Stark shift of 2,5-difluorophenol at 2 kV/cm

Treat 2,5-difluorophenol (SMILES Oc1cc(F)ccc1F), with the dihedral C(also bonded to C and F)–C–O–H near 0°, as a rigid rotor with principal axes a, b and c, ignoring nuclear spin and any torsion or inversion (whose tunnelling can average away a component of a real dipole). Its calculated dipole (B3LYP/def2-SVPD) is 0.99 D along the a axis and 0.95 D along the b axis. With no angular momentum about the field, a state is a function of the field's direction n = (x, y, z) in the frame (a, b, c). In GHz, with its rounded rotational constants, a coupling of 0.5034 per D·kV/cm and L = −i n×∇ on the unit sphere,

H = 3.17 L_x² + 1.27 L_y² + 0.908 L_z² − 0.997x − 0.956y.

Bound its lowest eigenvalue E, and how well 2 kV/cm orients the dipole. All claims are about this model, not about experiment.

Bounds, including derived ones and any figure marked "at least", are rounded outwards (lower ones down, upper ones up), and the field term's minimum is rounded down. Gaps and percentages come from the printed bounds.

The field term alone gives E ≥ −1.38129. To use the kinetic energy, take Barta's bound E ≥ min Hψ/ψ with ψ = exp(k·n). The linear part of this local energy is (2.178k_x − 0.997)x + (4.078k_y − 0.956)y, when k_z = 0, and the rest is −3.17(n×k)_x² − 1.27(n×k)_y² − 0.908(n×k)_z². Cancelling the linear part, with k ≈ (0.458, 0.234, 0), proves E ≥ −0.441. The better choice k = (0.36, 0.2, 0) has

Hψ/ψ ≈ −0.2129x − 0.1404y − 0.0363x² + 0.1308xy − 0.1177y² − 0.2914z².

Add 0.292(x² + y² + z² − 1), which is zero, and complete the squares:

0.2557(x + 0.2557y − 0.4164)² + 0.1576(y − 0.2727)² + 0.000608z² − 0.348.

Done in exact fractions, this gives E ≥ −0.349.

From above, k = (0.43, 0.225, 0) has |⟨n⟩| = coth 2|k| − 1/(2|k|) = 0.304885, with |k| = 0.485309, and energy (0.304885/0.485309)(1.089·0.43² + 2.039·0.225² − 0.997·0.43 − 0.956·0.225). Hence E ≤ −0.2131.

For a convergent ladder, keep the spherical harmonics up to J, and within the rest replace the field term by its minimum, about −1.38129. That lowers H and leaves only shell J + 1 coupled; higher shells lie above 0.908(J + 2)(J + 3) − 1.38129. At J = 0 the coupled levels solve E = −0.997²/[3(0.797 − E)] − 0.956²/[3(2.697 − E)], the rest of shell 1 lies at 3.059, and the bound is the least of all these.

J | lower | Ritz (upper) | gap/|E| | time
0 | −0.39 | 0 | 182% | 4 ms
1 | −0.2151 | −0.2098 | 2.5% | 4 ms
2 | −0.214119 | −0.214099 | 0.0093% | 4 ms
3 | −0.21411637 | −0.21411634 | 1.4×10⁻⁵% | 5 ms
4 | −0.21411637 | −0.21411636 | 4.7×10⁻⁶% | 5 ms

So the exponentials miss E by 63% from below and 0.47% from above, and the ladder passes them at J = 1 and J = 2. Second-order perturbation theory, −(0.997²/2.178 + 0.956²/4.078)/3 = −0.2268, is too low by at least 0.012. Harmonic libration about the field, with quanta 1.584 and 2.454, gives half their sum less 1.38129, or 0.6377, too high by at least 0.85. Taken alone, the dipole along a gives [−0.14513, −0.14512] and the dipole along b gives [−0.073785, −0.073784]; their sum is too low by at least 0.0047.

E is concave in the field, and its slope against the relative field is −√(0.997² + 0.956²)⟨cos⟩, for the angle between dipole and field. At 1.98 and 2.02 kV/cm it is at least −0.210075 and −0.218192, against at most −0.214116 midway. So (−0.210075 + 0.214116)/0.01 ≤ √(0.997² + 0.956²)⟨cos⟩ ≤ (−0.214116 + 0.218192)/0.01, and for 2,5-difluorophenol ⟨cos⟩ lies in [0.2925, 0.2951]. The last Ritz state has ⟨n⟩ = (0.27, 0.143, 0), uncertified, for a dipole along (0.722, 0.692, 0). The next eigenvalue of this H, 2.178 above E without a field, lies in [2.222570, 2.222571] by the last row's matrices, which is 2.43668 to 2.43669 above it.

Gaps and ratios use the printed bounds unless stated. Intermediate decimals and uncertified values are each rounded from full precision. The comparisons with E use the table's best bounds, which are tighter than the worked exponentials'.